Ground state of 28 particles with the Coulomb repulsion 1/r on an open cylinder

28 identical classical particles lie on the cylinder ρ = 1, 0 ≤ z ≤ 1 (ρ is the distance from the z axis). Each of the 378 pairs adds v = 1/r, with r the straight-line distance. Enclose the lowest energy E₀ over all configurations.

Bounds, including the cost of any other n, are rounded outwards (lower ones down, upper ones up). Gaps come from the printed bounds.

The tangent in r² at r = 1.61 gives v ≥ 0.93167 − 0.11981r² (rounded outwards). All points lie in a ball of squared radius 1.25, so Σ_pairs r² ≤ 980, and E₀ ≥ 234.7. A regular 28-gon at ρ = 1 has the distances 0.224, 0.445, 0.661, 0.868, 1.064, 1.247, 1.414, 1.564, 1.693, 1.802, 1.888, 1.95, 1.987, 2. Unrounded, they give v = 4.47, 2.25, 1.51, 1.15, 0.940, 0.802, 0.707, 0.640, 0.591, 0.555, 0.530, 0.513, 0.503, 0.500, so E₀ ≤ 432.

The best of 600 numerical descents (point group D14d), with its particles grouped by place on the meridian, and with distances and energies from the unrounded positions:
particles | ρ | z | azimuths φ (°) | nearest r | Σv within
14 | 1 | 0 | 0 26 51 77 103 129 154 180 206 231 257 283 309 334 | 0.445 | 86.2210
14 | 1 | 1 | 13 39 64 90 116 141 167 193 219 244 270 296 321 347 | 0.445 | 86.2210
Pairs between rows add 125.9569. The total, verified and rounded up, gives E₀ ≤ 298.3989.

Let K(x, x′) = Σ_m K_m(s, s′) cos m(φ − φ′), s being the place on the meridian. If each K_m is a positive semidefinite form in a few functions of s, then Σ_ij K, with i = j included, is a sum of squares. Subtracting it and sharing the one-body terms among the pairs gives E₀ ≥ 378 min [v − 2K(x, x′) + W(x) + W(x′)] with W = −K(x, x)/27. With functions adapted to the trial configuration above, a semidefinite program picks K at sampled positions, and the minimum is then bounded rigorously on small cells that cover all positions. Its dual, the relaxed optimum, is a pair distribution that no configuration need have. The table gives its (uncertified) particle count and mean z in zones cut midway between the rows above. Gaps are relative to 28a|v′(a)| = 62.9, with a = 0.445 the median nearest distance.
functions for m = 0, 1, … | relaxed optimum | lower bound | gap | seconds
3 2 2 2 1 | 13.99 at ≈0, 14.01 at 1 | 279.0 | 31% | 5.3
4 3 3 3 2 2 1 | 14 at ≈0, 14 at 1 | 290.02 | 13% | 6.2
5 4 4 4 4 3 3 3 2 2 | 14 at ≈0, 14 at 1 | 297.577 | 1.3% | 7.8
7 6 6 6 6 5 5 5 4 4 4 3 3 2 | 14 at ≈0, 14 at 1 | 298.3817 | 0.027% | 6.2

A harmonic costs nothing on a thin ring where its own sum vanishes. On the trial's first row of 14, the unrounded angles give Σ_ij cos m(φ − φ′) = 0 for m = 1 to 13. Most of the best kernel's gap of 0.0172 is lost in passing from sampled positions to whole cells.

The number n of particles with z < 0.5 is 14 in the trial and 14 in the best kernel's relaxed optimum. Once n is fixed, pairs with two, one or no particles there can have separate minima. For n = 14 a new kernel gives 91 × 0.789160546 + 196 × 0.789606959 + 91 × 0.789147556 ≥ 298.3890. One more kernel is made for n = 0 to 13 together and one for n = 15 to 28 together (23 s in all), and each n takes the best bound from any kernel, the earlier ones included:
n | E, at least
0 to 11 | 299.4977
12 | 299.0894
13 | 298.6793
14 | 298.3890
15 | 298.6471
16 | 299.0612
17 to 28 | 299.4751
Every ground state thus has n = 14, and any other n costs at least 0.24 more. In all, 298.3890 ≤ E₀ ≤ 298.3989, a gap of 0.016% against the tangent's 101%.